Three proposed lower bounds for three attracting masses, 1, 2 and 5

In the 3D continuum (ħ = 1), three particles with masses 1, 2 and 5 have
H = p₁²/2 + p₂²/4 + p₃²/10 − 2/r₁₂ − 2/r₁₃ − 5/r₂₃.
E is the bottom of the spectrum at zero total momentum.
Test these claims.
(a) Replace each −g/r by its tangent in r², −3g/(2d) + gr²/(2d³), with g/d³ = 5mᵢmⱼ. All six modes then have frequency √40, so E ≥ 3√40 − 1.5·(40^(1/3) + 100^(1/3) + 1250^(1/3)).
(b) Pair 23 has at least −125/7, and particle 1, with reduced mass 7/8, is bound best when the pair is one point, so E ≥ −125/7 − (7/8)·4²/2.
(c) The local energy of exp(−2r₁₂/3 − 5r₁₃/6 − 25r₂₃/7) is at least its value for a large triangle, where the 1/r terms vanish and no cosine exceeds 1: E ≥ (−4/3 − 5/3 − 125/7 − 20/9 − 100/21 − 50/21)/4.

Final and intermediate bounds are rounded outwards (lower ones down, upper ones up) unless marked otherwise, with their coefficients rounded in the safe direction. Gaps come from the printed bounds.

1. A trial state. Any state's mean energy bounds E from above. Put r₁₂ = x + y, r₁₃ = x + z, r₂₃ = y + z, with volume r₁₂r₁₃r₂₃ dx dy dz. For the weight exp(−αx − βy − γz), let Π = αβγ. In units of 1/Π³, the overlap (the integral of 1) is 2(α + β + γ)(αβ + αγ + βγ) − 4Π, and the integral of 1/r₁₂ is 2α²β² + (α + β + γ)Π. By parts, ψ = e^(−F) has ⟨p²⟩ = ⟨∇²F⟩/2. Take ψ = exp(−r₁₂/2 − r₁₃ − 3r₂₃).
ψ² has (α, β, γ) = (3, 7, 8), Π = 168 and overlap 2·18·101 − 4·168 = 2964. 1/r₁₂ gives 2·21² + 3024 = 3906, 1/r₁₃ gives 2·24² + 3024 = 4176 and 1/r₂₃ gives 2·56² + 3024 = 9296.
Then p₁² gives (1/2)·3906 + 4176 = 6129, p₂² gives (1/2)·3906 + 3·9296 = 29841 and p₃² gives 4176 + 3·9296 = 32064. The kinetic energy is (1/2)·6129 + (1/4)·29841 + 0.1·32064 = 13731.15 and the net attraction is 2·3906 + 2·4176 + 5·9296 = 62644.
Multiplying the exponents by λ gives ⟨H⟩ ≤ 4.6327λ² − 21.134λ. At λ ≈ 2.281, E ≤ −21.134²/(4·4.6327) ≤ −24.10.

2. A bound that holds. Each of these momenta is conjugate to its pair's separation, and is squared using p₁ + p₂ + p₃ = 0:
k₁₂ = 0.9p₁ − p₂/10, k₁₂² = 0.9p₁² + p₂²/10 − 0.09p₃²
k₁₃ = 0.9p₁ − p₃/10, k₁₃² = 0.9p₁² − 0.09p₂² + p₃²/10
k₂₃ = 0.71p₂ − 0.29p₃, k₂₃² = −0.2059p₁² + 0.71p₂² + 0.29p₃²
The kinetic energy is at least 0.331k₁₂² + 0.303k₁₃² + 0.343k₂₃², term by term:
p₁²: 0.9·0.331 + 0.9·0.303 − 0.2059·0.343 ≤ 1/2
p₂²: 0.1·0.331 − 0.09·0.303 + 0.71·0.343 ≤ 1/4
p₃²: −0.09·0.331 + 0.1·0.303 + 0.29·0.343 ≤ 0.1
As ak² − g/r ≥ −g²/(4a), E ≥ −(4/0.331 + 4/0.303 + 25/0.343)/4 ≥ −24.55.

3. The claims.
(a) comes to −9.28 (rounded down), and is false: the trial state lies at least 14.82 below it. −1/r is concave in r², so its tangents lie above it, and the number is an upper bound.
(b) comes to −24.86 (rounded down), and is sound. In Jacobi coordinates the kinetic energy has no cross term, and at fixed r₂₃ the outer part can be shared as 2 : 2 between two atoms.
(c) comes to −7.56 (rounded down), and is false: the trial state lies at least 16.54 below it. Those exponents are half the cusp values, so −1/r₁₂ − 1/r₁₃ − 5/(2r₂₃) is left over and the local energy has no lower bound.

Result: −24.55 ≤ E ≤ −24.10. Relative to the trial state's total binding, 24.10, the gaps are 1.9% (shared kinetic energy) and 3.2% (claim (b)).